Zero-point energy of ¹³⁹La⁷⁹Br from local energies

The ¹Σ⁺ state of ¹³⁹La⁷⁹Br, not rotating, is modelled in cm⁻¹ on the whole line by

H = −0.4824 d²/dx² + V, V = 28560y² + 1900y⁴, y = 1 − e⁻ˣ < 1.

Here x = 1.2(r − 2.709) for a bond length r in Å, and the reduced mass 50.326 u gives the kinetic coefficient K = 0.4824. V was fitted to CCSD(T)/def2-TZVPP energies from 2.47 to 3.04 Å (rms error 0.6 cm⁻¹ about its unrounded minimum) and made to keep a single well outside that range; the rounded numbers define H.

Enclose the lowest eigenvalue E₀, and test the spectroscopic formulas for ¹³⁹La⁷⁹Br against it. All claims are about this model, not about experiment.

Bounds, including any figure marked "at least", are rounded outwards (lower ones down, upper ones up). Slacks and percentages come from the printed numbers.

Expanding, V = 28560(x² − x³ + 0.6499x⁴ + …). Perturbation theory then gives levels Y₀₀ + ωₑ(v + ½) − ωₑxₑ(v + ½)², with ωₑ = 2√(0.4824·28560) = 234.7538626, ωₑxₑ = 0.4342613 and Dunham's constant Y₀₀ = 0.0120347.

A Morse curve D(y − η)² has levels (2v + 1)√(KD)(1 − η) − K(v + ½)². With D = 28568 and η = 0, V minus that curve is about −8y² + 1900y⁴, which is at least −0.009 (lowest at y = 0.046). So

E₀ ≥ √(0.4824·28568) − 0.4824/4 − 0.009 ≥ 117.263.

For A = d/dx + W(y), H = K A†A + U with U = V − KW² + K(1 − y)dW/dy, so E₀ ≥ min U. A linear W repeats the Morse comparison. A term wy² in W keeps U bounded below for |w| < √(1900/0.4824) = 62.8. Take

W = −0.5 + 243.35y,
U ≈ 117.2714 − 7.353y² + 1900y⁴.

U has minima 117.2643 at y = −0.044 and 117.2643 at y = 0.044, so E₀ ≥ 117.264. That removes 5.8% of the Morse bound's slack. It is still 0.016 under the best upper bound below, 117.28035613. In an uncertified grid solution the discarded K⟨A†A⟩ accounts for under 10⁻⁵ cm⁻¹, and the rest is the mean of U above the bound.

From above, take φ = exp(−242.9x − 243.4e⁻ˣ). Integrating by parts, 486.8⟨yⁿ⁺¹⟩ = (1 − n)⟨yⁿ⟩ + n⟨yⁿ⁻¹⟩, so ⟨y⟩ = 0.002054, ⟨y²⟩ = 0.002054231717, ⟨y³⟩ = 4.220×10⁻⁶ and ⟨y⁴⟩ = 1.264227×10⁻⁵. The kinetic energy is 0.4824·242.9/2, and

E₀ ≤ ⟨H⟩ ≈ 58.58748000 + 58.66885785 + 0.02402031, at most 117.2803582.

The local energy Hφ/φ ≈ 117.2956 − 19.09y² + 1900y⁴ has variance σ² = 0.0017729. Also V ≥ 28600y² − 0.3, which puts E₁ above 350.9. Temple's inequality, E₀ ≥ ⟨H⟩ − σ²/(E₁ − ⟨H⟩), then lowers ⟨H⟩ by 0.0017729/(350.9 − 117.2803582) ≈ 0.00000759, to E₀ ≥ 117.2803505.

Now multiply φ by a polynomial F(y). Any positive ψ gives Barta's bound E₀ ≥ min Hψ/ψ, which is the factorization with W = −ψ′/ψ; a linear program chooses F for it. Temple's bound uses the F of lowest energy (Ritz's). Each slack is the distance below 117.28035613, relative to the anharmonic shift |E₀ − ωₑ/2| = 0.0966.

degree ≤ | Barta | slack | Temple | slack | Ritz (upper) | time
0 | 117.247 | 35% | 117.2803505 | 0.0058% | 117.2803582 | 100 ms
2 | 117.264 | 17% | 117.2803509 | 0.0054% | 117.2803578 | 400 ms
4 | barely better | – | 117.28035606 | 7.2×10⁻⁵% | 117.28035614 | 500 ms
6 | 117.28007 | 0.30% | 117.28035612 | 1.0×10⁻⁵% | 117.28035613 | 800 ms
8 | 117.2803520 | 0.0043% | 117.28035612 | 1.0×10⁻⁵% | 117.28035613 | 1.3 s

Barta's certificate for degree ≤ 6 is F = 1 + 0.0001392y + 0.016042y² + 0.0213y³ − 2.016y⁴ − 1.475y⁵ + 2.46y⁶. Its local energy dips to 117.280076 at y = −0.086, 117.280078 at y = −0.005 and 117.280077 at y = 0.071, while φ has an rms width of 0.045 in y. Sturm's theorem shows that neither F nor (H − 117.28007)(Fφ)/φ has a root with y ≤ 1.

Barta's bound passes Temple's for φ alone at degree 8. For ¹³⁹La⁷⁹Br the best enclosure is 117.28035612 ≤ E₀ ≤ 117.28035613 cm⁻¹. Hence ωₑ/2 = 117.3769 is too high by at least 0.096, ωₑ/2 − ωₑxₑ/4 = 117.2684 is too low by at least 0.011 and ωₑ/2 − ωₑxₑ/4 + Y₀₀ = 117.2804007 is too high by at least 4.4×10⁻⁵.

Gaps and ratios use the printed bounds unless stated. Intermediate decimals and uncertified values are each rounded from full precision, but the tested formulas use the printed constants. The final lower bound is the table's at degree 6, and the worked certificates are lower rungs.